The zero-point energy of springs on the complete bipartite graph of 2 + 3 sites

Each site has a position x and a momentum p = −i∂/∂x. Enclose the lowest eigenvalue E₀ of
  (a) 2H = Σ pᵢ² + x₁² + x₂² + 3x₃² + 3x₄² + 3x₅² + 3(x₁ − x₃)² + 3(x₁ − x₄)² + 3(x₁ − x₅)² + 3(x₂ − x₃)² + 3(x₂ − x₄)² + 3(x₂ − x₅)²
  (b) 2H = Σ pᵢ² + x₁² + 4x₂² + 4x₃² + 4x₄² + 4x₅² + 2(x₁ − x₃)² + 2(x₁ − x₄)² + 2(x₁ − x₅)² + 4(x₂ − x₃)² + 4(x₂ − x₄)² + 4(x₂ − x₅)²
  (c) 2H = Σ pᵢ² + 3x₁² + 3x₂² + 3x₃² + 3x₄² + 3x₅² + (x₁ − x₃)² + (x₁ − x₄)² + (x₁ − x₅)² + (x₂ − x₃)² + (x₂ − x₄)² + (x₂ − x₅)²

Bounds are rounded outwards (lower ones down, upper ones up), and the rounded matrix W has its diagonal lowered where the proof needs it. Percentages come from the rounded numbers as printed.

(a) The potential is xᵀKx/2, with K = [[10, 0, −3, −3, −3], [0, 10, −3, −3, −3], [−3, −3, 9, 0, 0], [−3, −3, 0, 9, 0], [−3, −3, 0, 0, 9]]. Dropping the springs gives E₀ ≥ 1 + 3√3/2 ≥ 3.5980, and a product of Gaussians gives E₀ ≤ ½Σ√Kᵢᵢ = 9/2 + √10 ≤ 7.6623. The exact answer is ½ tr √K, so let W be a rounded, symmetric √K. With A = ∇ + Wx and R = K − W², 2H = A†·A + ΣWᵢᵢ + xᵀRx. If R is diagonally dominant then R ⪰ 0, and ½ tr W is a lower bound. The energy of the state exp(−xᵀWx/2) exceeds that by ¼ tr(RW⁻¹), which is at most (tr R)/(4w) if W ⪰ w > 0.

Keeping only the diagonal and the bonds, take W = [[2.7, 0, −0.5, −0.5, −0.5], [0, 2.7, −0.5, −0.5, −0.5], [−0.5, −0.5, 2.6, 0, 0], [−0.5, −0.5, 0, 2.6, 0], [−0.5, −0.5, 0, 0, 2.6]].
Then R = [[1.96, −0.75, −0.35, −0.35, −0.35], [−0.75, 1.96, −0.35, −0.35, −0.35], [−0.35, −0.35, 1.74, −0.5, −0.5], [−0.35, −0.35, −0.5, 1.74, −0.5], [−0.35, −0.35, −0.5, −0.5, 1.74]], whose diagonal dominates by 0.16, 0.16, 0.04, 0.04, 0.04. So E₀ ≥ 6.6. Gershgorin's discs give w = 1.2, and E₀ ≤ 6.6 + 9.14/(4·1.2) = 2041/240 ≤ 8.5042, which does not improve on the earlier upper bound.

Take W = [[3, −0.14, −0.54, −0.54, −0.54], [−0.14, 3, −0.54, −0.54, −0.54], [−0.54, −0.54, 2.88, −0.1, −0.1], [−0.54, −0.54, −0.1, 2.88, −0.1], [−0.54, −0.54, −0.1, −0.1, 2.88]].
Then R = [[0.1056, −0.0348, −0.0084, −0.0084, −0.0084], [−0.0348, 0.1056, −0.0084, −0.0084, −0.0084], [−0.0084, −0.0084, 0.1024, −0.0172, −0.0172], [−0.0084, −0.0084, −0.0172, 0.1024, −0.0172], [−0.0084, −0.0084, −0.0172, −0.0172, 0.1024]], whose diagonal dominates by 0.0456, 0.0456, 0.0512, 0.0512, 0.0512. So E₀ ≥ 7.32. Gershgorin's discs give w = 1.24, and E₀ ≤ 7.32 + 0.5184/(4·1.24) = 5754/775 ≤ 7.4246.

Hence 7.32 ≤ E₀ ≤ 7.4246, a gap of 2.7% of the upper bound on what the springs add (7.4246 − 3.598 = 3.8266). Numerically (uncertified) E₀ ≈ 7.3650, so the upper bound has 57% of the slack.

(b) Now K = [[7, 0, −2, −2, −2], [0, 16, −4, −4, −4], [−2, −4, 10, 0, 0], [−2, −4, 0, 10, 0], [−2, −4, 0, 0, 10]]. Without springs, E₀ ≥ 9/2 = 4.5, and a product of Gaussians gives E₀ ≤ ½Σ√Kᵢᵢ = 2 + √7/2 + 3√10/2 ≤ 8.0663.

Keeping only the diagonal and the bonds, take W = [[2.3, 0, −0.4, −0.4, −0.4], [0, 3.7, −0.6, −0.6, −0.6], [−0.4, −0.6, 2.8, 0, 0], [−0.4, −0.6, 0, 2.8, 0], [−0.4, −0.6, 0, 0, 2.8]].
Then R = [[1.23, −0.72, 0.04, 0.04, 0.04], [−0.72, 1.23, −0.1, −0.1, −0.1], [0.04, −0.1, 1.64, −0.52, −0.52], [0.04, −0.1, −0.52, 1.64, −0.52], [0.04, −0.1, −0.52, −0.52, 1.64]], whose diagonal dominates by 0.39, 0.21, 0.46, 0.46, 0.46. So E₀ ≥ 7.2. Gershgorin's discs give w = 1.1, and E₀ ≤ 7.2 + 7.38/(4·1.1) = 1953/220 ≤ 8.8773, which does not improve on the earlier upper bound.

Take W = [[2.54, −0.1, −0.38, −0.38, −0.38], [−0.1, 3.84, −0.6, −0.6, −0.6], [−0.38, −0.6, 3.06, −0.08, −0.08], [−0.38, −0.6, −0.08, 3.06, −0.08], [−0.38, −0.6, −0.08, −0.08, 3.06]].
Then R = [[0.1052, −0.046, 0.0072, 0.0072, 0.0072], [−0.046, 0.1644, 0.006, 0.006, 0.006], [0.0072, 0.006, 0.1192, −0.0212, −0.0212], [0.0072, 0.006, −0.0212, 0.1192, −0.0212], [0.0072, 0.006, −0.0212, −0.0212, 0.1192]], whose diagonal dominates by 0.0376, 0.1004, 0.0636, 0.0636, 0.0636. So E₀ ≥ 7.78. Gershgorin's discs give w = 1.3, and E₀ ≤ 7.78 + 0.6272/(4·1.3) ≤ 7.9007.

Hence 7.78 ≤ E₀ ≤ 7.9007, a gap of 3.5% of the upper bound on what the springs add (7.9007 − 4.5 = 3.4007). Numerically E₀ ≈ 7.8335, so the upper bound has 56% of the slack.

(c) Now K = [[6, 0, −1, −1, −1], [0, 6, −1, −1, −1], [−1, −1, 5, 0, 0], [−1, −1, 0, 5, 0], [−1, −1, 0, 0, 5]]. Without springs, E₀ ≥ 5√3/2 ≥ 4.3301, and a product of Gaussians gives E₀ ≤ ½Σ√Kᵢᵢ = 3√5/2 + √6 ≤ 5.8036.

Take W = [[2.3, 0, −0.2, −0.2, −0.2], [0, 2.3, −0.2, −0.2, −0.2], [−0.2, −0.2, 2.1, 0, 0], [−0.2, −0.2, 0, 2.1, 0], [−0.2, −0.2, 0, 0, 2.1]].
Then R = [[0.59, −0.12, −0.12, −0.12, −0.12], [−0.12, 0.59, −0.12, −0.12, −0.12], [−0.12, −0.12, 0.51, −0.08, −0.08], [−0.12, −0.12, −0.08, 0.51, −0.08], [−0.12, −0.12, −0.08, −0.08, 0.51]], whose diagonal dominates by 0.11, 0.11, 0.11, 0.11, 0.11. So E₀ ≥ 5.45. Gershgorin's discs give w = 1.7, and E₀ ≤ 5.45 + 2.71/(4·1.7) = 3977/680 ≤ 5.8486, which does not improve on the earlier upper bound.

Take W = [[2.4, −0.02, −0.22, −0.22, −0.22], [−0.02, 2.4, −0.22, −0.22, −0.22], [−0.22, −0.22, 2.2, −0.02, −0.02], [−0.22, −0.22, −0.02, 2.2, −0.02], [−0.22, −0.22, −0.02, −0.02, 2.2]].
Then R = [[0.0944, −0.0492, −0.0012, −0.0012, −0.0012], [−0.0492, 0.0944, −0.0012, −0.0012, −0.0012], [−0.0012, −0.0012, 0.0624, −0.0092, −0.0092], [−0.0012, −0.0012, −0.0092, 0.0624, −0.0092], [−0.0012, −0.0012, −0.0092, −0.0092, 0.0624]], whose diagonal dominates by 0.0416, 0.0416, 0.0416, 0.0416, 0.0416. So E₀ ≥ 5.7. Gershgorin's discs give w = 1.72, and E₀ ≤ 5.7 + 0.376/(4·1.72) = 4949/860 ≤ 5.7547.

Hence 5.7 ≤ E₀ ≤ 5.7547, a gap of 3.8% of the upper bound on what the springs add (5.7547 − 4.3301 = 1.4246). Numerically E₀ ≈ 5.7411, so the lower bound has 75% of the slack.